Three qubits on a chain with Heisenberg exchange, and two modes with transverse and quadrature coupling

With Pauli matrices X, Y, Z and untruncated oscillators a and b, in units of a's quantum,
H = Z₁ + Z₂ + Z₃ + 0.5(X₁X₂ + Y₁Y₂ + Z₁Z₂ + X₂X₃ + Y₂Y₃ + Z₂Z₃) + a†a + 0.5b†b + (0.3(X₁ + X₃) − 0.6X₂)(a + a†) + [0.4i(Y₁ + Y₂ + Y₃)b† + h.c.].
Bound the ground energy E from below, by sums of squares and by constraints on the ground state's moments.

Bounds are rounded outwards (lower ones down, upper ones up). Gaps and percentages come from the printed numbers, unless stated otherwise.

H is real and commutes with Z₁Z₂Z₃(−1)^(a†a + b†b) and the relabelling (3 → 1, 1 → 3). A Ritz state with up to 16 quanta gives E ≤ −3.68418, which is S ≈ 0.684 below the uncoupled level at −3.000. Dropping the squares A†A with A = 0.3(X₁ + X₃) − 0.6X₂ + a and 0.5A†A with A = 0.8i(Y₁ + Y₂ + Y₃) + b leaves −1.5 + Z₁ + Z₂ + Z₃ + 0.86(X₁X₂ + X₂X₃) − 0.14(Y₁Y₂ + Y₂Y₃) + 0.5(Z₁Z₂ + Z₂Z₃) − 0.18X₁X₃ − 0.64Y₁Y₃, so E ≥ −4.4941, a gap of 1.2 S.

Any other squares A†A may be dropped too, if what remains acts on the qubits alone. Letting A combine a, a†, b, b† and qubit operators of the same symmetry gives −3.8895, closing 75% of that gap. Further terms in A, the best pair first, with the runners-up in brackets:
Z₂a and Z₂a†: −3.7616, 90% closed (in their place, the pair with Z₂b would reach about −3.7942 and that with Z₁Z₃a −3.8333).
Z₁Z₃a and Z₁Z₃a†: −3.7367, 94% closed (in their place, the pair with Y₁Y₃a would reach about −3.7392 and that with Z₁Z₂Z₃a −3.7440).
(Z₁a + Z₃a) and (Z₁a† + Z₃a†): −3.7243, 95% closed (in their place, the pair with (Z₁Z₂a + Z₂Z₃a) would reach about −3.7335 and that with Y₁Z₂Y₃b −3.7345).
X₁Z₂X₃a and X₁Z₂X₃a†: −3.7171, 96% closed (in their place, the pair with X₁X₃a would reach about −3.7181 and that with Y₁Y₃a −3.7183).
Y₁Z₂Y₃b and Y₁Z₂Y₃b†: −3.7139, 96% closed (in their place, the pair with X₁Z₂X₃b would reach about −3.7141 and that with Z₁Z₂Z₃b −3.7144).

Allowing every A that is linear in the oscillators is the same as minimizing ⟨H⟩ over moments of degree 2 with all ⟨A†A⟩ ≥ 0, and gives −3.7062. An eigenstate also has ⟨[H, O]⟩ = 0, which that optimum violates. Of the most violated cases, these four gain most, with shares from unrounded bounds:
[H, Y₁X₂Y₃a] = 0.6Y₁Y₃ + 0.3i(Y₁X₂Z₃ + Z₁X₂Y₃) − i(Y₁Z₂a − Y₁Z₃a − Z₁Y₃a + Z₂Y₃a) − 2i(X₁X₂Y₃a + Y₁X₂X₃a − Y₁Y₂Y₃a) − Y₁X₂Y₃a + 0.6i(Y₁X₂Z₃a² + Y₁X₂Z₃a†a + Z₁X₂Y₃a² + Z₁X₂Y₃a†a) − 0.8(Y₁Z₂Y₃ab − Y₁Z₂Y₃b†a) has the mean −0.11. Imposed alone, it closes 17% of what is left.
[H, X₁Y₂Y₃a] = −0.3Y₂Y₃ + 0.3iX₁Y₂Z₃ − 0.6iX₁Z₂Y₃ − i(Z₁Y₃a − Z₂Y₃a) − 2i(X₁X₂Y₃a + X₁Y₂X₃a − Y₁Y₂Y₃a) − X₁Y₂Y₃a + 0.6i(X₁Y₂Z₃a² + X₁Y₂Z₃a†a) − 1.2i(X₁Z₂Y₃a² + X₁Z₂Y₃a†a) − 0.8(Z₁Y₂Y₃ab − Z₁Y₂Y₃b†a) has the mean −0.11. Imposed alone, it closes 16% of what is left.
[H, X₁Z₃a] = −0.3Z₃ − 0.3iX₁Y₃ + 0.6X₁X₂Z₃ − X₁Z₃a + 2iY₁Z₃a − i(X₁X₂Y₃a − X₁Y₂X₃a − Y₁Z₂Z₃a + Z₁Y₂Z₃a) − 0.6i(X₁Y₃a² + X₁Y₃a†a) + 0.8(X₁X₃ab − X₁X₃b†a − Z₁Z₃ab + Z₁Z₃b†a) has the mean −0.078. Imposed alone, it closes 16% of what is left.
[H, Z₁X₂a] = 0.6Z₁ − 0.3iY₁X₂ − 0.3Z₁X₂X₃ − i(Y₁a − Y₂a) − Z₁X₂a + 2iZ₁Y₂a + i(Z₁Y₂Z₃a − Z₁Z₂Y₃a) − 0.6i(Y₁X₂a² + Y₁X₂a†a) + 0.8(X₁X₂ab − X₁X₂b†a − Z₁Z₂ab + Z₁Z₂b†a) has the mean 0.081. Imposed alone, it closes 13% of what is left.
A ground state has ⟨O†[H, O]⟩ ≥ 0 as well, since O cannot lower its energy. The cases that limit the fourth moments are
O = a²: ⟨0.6(X₁a†²a + X₃a†²a) − 1.2X₂a†²a + 2a†²a²⟩ ≤ 0.
O = ab: ⟨0.4i(Y₁a†b†a + Y₂a†b†a + Y₃a†b†a) + 0.3(X₁a†b†b + X₃a†b†b) − 0.6X₂a†b†b + 1.5a†b†ab⟩ ≤ 0.
O = b²: ⟨0.8i(Y₁b†²b + Y₂b†²b + Y₃b†²b) + b†²b²⟩ ≤ 0.

In the table O runs over the products whose commutator fits the degree, and ⟨Oᵢ†[H, Oⱼ]⟩ is a positive matrix. A row keeps the bound from a subset of its constraints if that came out higher.
constraints | moments | lower bound | gap/S | time
degree 2: squares | 161 | −3.7062 | 0.032 | 30 ms
and [H, O] | 161 | −3.6901 | 0.0087 | 40 ms
and O†[H, O] | 161 | −3.6901 | 0.0087 | 0.1 s
degree 4: squares alone | 723 | −3.7062 | 0.032 | 2 s
and O†[H, O] for O = a², ab, b² | 723 | −3.6861 | 0.0028 | 1 s
and [H, O] | 723 | −3.68489 | 0.0010 | 2 s
and O†[H, O] | 723 | −3.68489* | 0.0010 | 20 s
*Proved, but the solver was too inaccurate to tell whether these constraints give more.
Squares of degree 4 alone gain nothing, as their quartic terms cannot cancel. The solver's residuals are bounded with the ground state's ‖aᵏψ‖ ≤ 1.2ᵏ and ‖bᵏψ‖ ≤ 2.4ᵏ, which follow from taking those powers for O.

With ⟨H⟩ held below the Ritz bound, the sixth row encloses these moments of the equal mixture of ground states:
moment | first row's optimum (uncertified) | proved
⟨Z₁⟩ | −0.556 | [−0.563, −0.561]
⟨Z₂⟩ | 0.014 | [0.013, 0.017]
⟨X₁X₂⟩ | −0.727 | [−0.719, −0.717]
⟨Y₁Y₂⟩ | −0.374 | [−0.377, −0.372]
⟨Z₁Z₂⟩ | −0.313 | [−0.313, −0.308]
⟨X₁a⟩ | −0.650 | [−0.618, −0.614]
⟨X₂a⟩ | 0.797 | [0.748, 0.753]
⟨iY₁b⟩ | 0.165 | [0.161, 0.166]
⟨iY₂b⟩ | 0.001 | [0.003, 0.008]